Bosons with attraction between neighbours on the two-sublattice bcc lattice at filling 1

Each site of the infinite two-sublattice bcc lattice (A sites at the corners of cubes and B sites at their centres) holds any number of bosons, n = b†b. An A site (1/2 of all) has 8 neighbours, and a B site has 8 neighbours.
H = −Σ_⟨ij⟩ K_ij − (3/2) Σ_⟨ij⟩ n_i n_j + Σ u_i, with K_ij = b_i†b_j + h.c. and u = 20n(n − 1), to which B sites add 30n.
Bound e, the lowest energy per site at mean density ⟨n⟩ = 1.

Bounds and percentage ranges are rounded outwards (lower ends down, upper ends up). Gaps and other percentages come from the printed numbers.

Anderson's bound writes H as a sum of overlapping cluster Hamiltonians h, each at least its lowest level. A chemical potential handles the density: replacing u by v = u − 14n shifts e by −14. Each h conserves N = Σ n, so small N can be diagonalized (levels at or near the minimum are rounded down, to certified floors). For the tail of large N, h is bounded by a sum of one-site floors, since ±K_ij ≤ n_i + n_j, and 2n_i n_j ≤ n_i² + n_j².
A bond, from A to B, has h = −K₁₂ − (3/2)n₁n₂ + (1/8)v₁ + (1/8)v₂. On |0, 2⟩, |1, 1⟩, |2, 0⟩ it is [9, −√2, 0; −√2, −5/4, −√2; 0, −√2, 3/2]. For N = 0…3 the lowest levels are 0, −2, −2.0028, −0.632. For whole n the floor is 1.75n² − 5.25n ≥ 3n − 9.5 on A and 1.75n² − 1.5n ≥ 3n − 2.75 on B, so h ≥ 3N − 12.25, which is at least −0.25 from N = 4 on. So e ≥ 14 + 4 × (−2.0028) ≥ 5.988.

Trial states bound e from above. The best Gutzwiller product of one-site states that was found has probabilities P(0), P(1), … ≈ 0.017, 0.760, 0.219, 0.004, <0.001, … with |⟨b⟩| = 0.74 on A, and 0.245, 0.722, 0.033, <0.001, … with |⟨b⟩| = 0.64 on B. From its unrounded amplitudes, on-site energy 17.15413, neighbours' interaction −5.73256 and hopping −3.8305 give e ≤ 7.592. Products of clusters of 2 sites, holding 1/8 of the bonds, give 7.581. Those of 4 sites, holding 1/4 of the bonds, give 7.570.

In the table, a cluster's bonds first have equal weights within a class, each with its share of its ends. Then each u, n, K_ij and n_i n_j gets its own weight. The chemical potential is optimized for every entry. Sectors up to the listed N are certified one by one, on symmetric states, which hold the lowest level by Perron–Frobenius. A star is all the bonds at one site. Gaps from the reweighted bounds to 7.570 are relative to T = 3.83, the size of the hopping energy in the cluster product.
clusters | sites | N ≤ | states in the largest sector | e ≥ (equal) | e ≥ (reweighted) | gap | seconds
bonds | 2 | 24 | 25 | 5.988 | 5.988 | 41% | 0.1
4-rings | 4, 4, 4 | 8 | 55 | 6.685 | 6.685 | 23% | 0.3
stars | 9, 9 | 36 | 40525 | 7.223 | 7.262 | 8.0% | 210

Once averaged over the lattice's symmetries, a state has the same ⟨n⟩, ⟨u⟩ and ⟨K⟩ throughout each class, and reweighting exploits that. The optimum of the equally weighted stars has these uncertified averages:
part | averages | its best share of the class's u or K
α: 1 A site of degree 8 | ⟨n⟩ = 1.21, ⟨u⟩ = 9.29 | 1.00
β: 8 B sites of degree 1 | ⟨n⟩ = 0.85, ⟨u⟩ = 26.67 | 0.99
8 bonds α–β | ⟨K⟩ = 1.03 | 1.00
γ: 1 B site of degree 8 | ⟨n⟩ = 0.79, ⟨u⟩ = 24.75 | 0.01
δ: 8 A sites of degree 1 | ⟨n⟩ = 1.15, ⟨u⟩ = 6.73 | <0.01
8 bonds γ–δ | ⟨K⟩ = 0.96 | <0.01
After reweighting, ⟨u⟩ = 8.17 to 8.21 on A sites, ⟨u⟩ = 25.58 to 25.59 on B sites and ⟨K⟩ = 0.99 on bonds. Leaving the weights of n, of u or of the bonds unoptimized gives 7.247, 7.248 or 7.251. With all weights free, also making equivalent sites agree on every P(n) up to n = 4 adds nothing visible. Thus 7.262 ≤ e ≤ 7.570, and the Gutzwiller bound is too high by 0.57% to 8.7% of T.

With the hopping scaled by s, using reweighted 4-rings:
s | e ≥ | Gutzwiller e ≤ | its largest |⟨b⟩|
1/4 | 8.848 | 9.000 | 0
1/2 | 8.397 | 8.929 | 0.41
3/4 | 7.662 | 8.426 | 0.63
5/4 | 5.519 | 6.538 | 0.81
3/2 | 4.212 | 5.331 | 0.86
2 | 1.304 | 2.603 | 0.93
As e is concave in s, the true hopping energy at s = 1 is at least (1.304 − 7.57)/1 = −6.266 and at most (7.57 − 8.848)/0.75 = −1.704.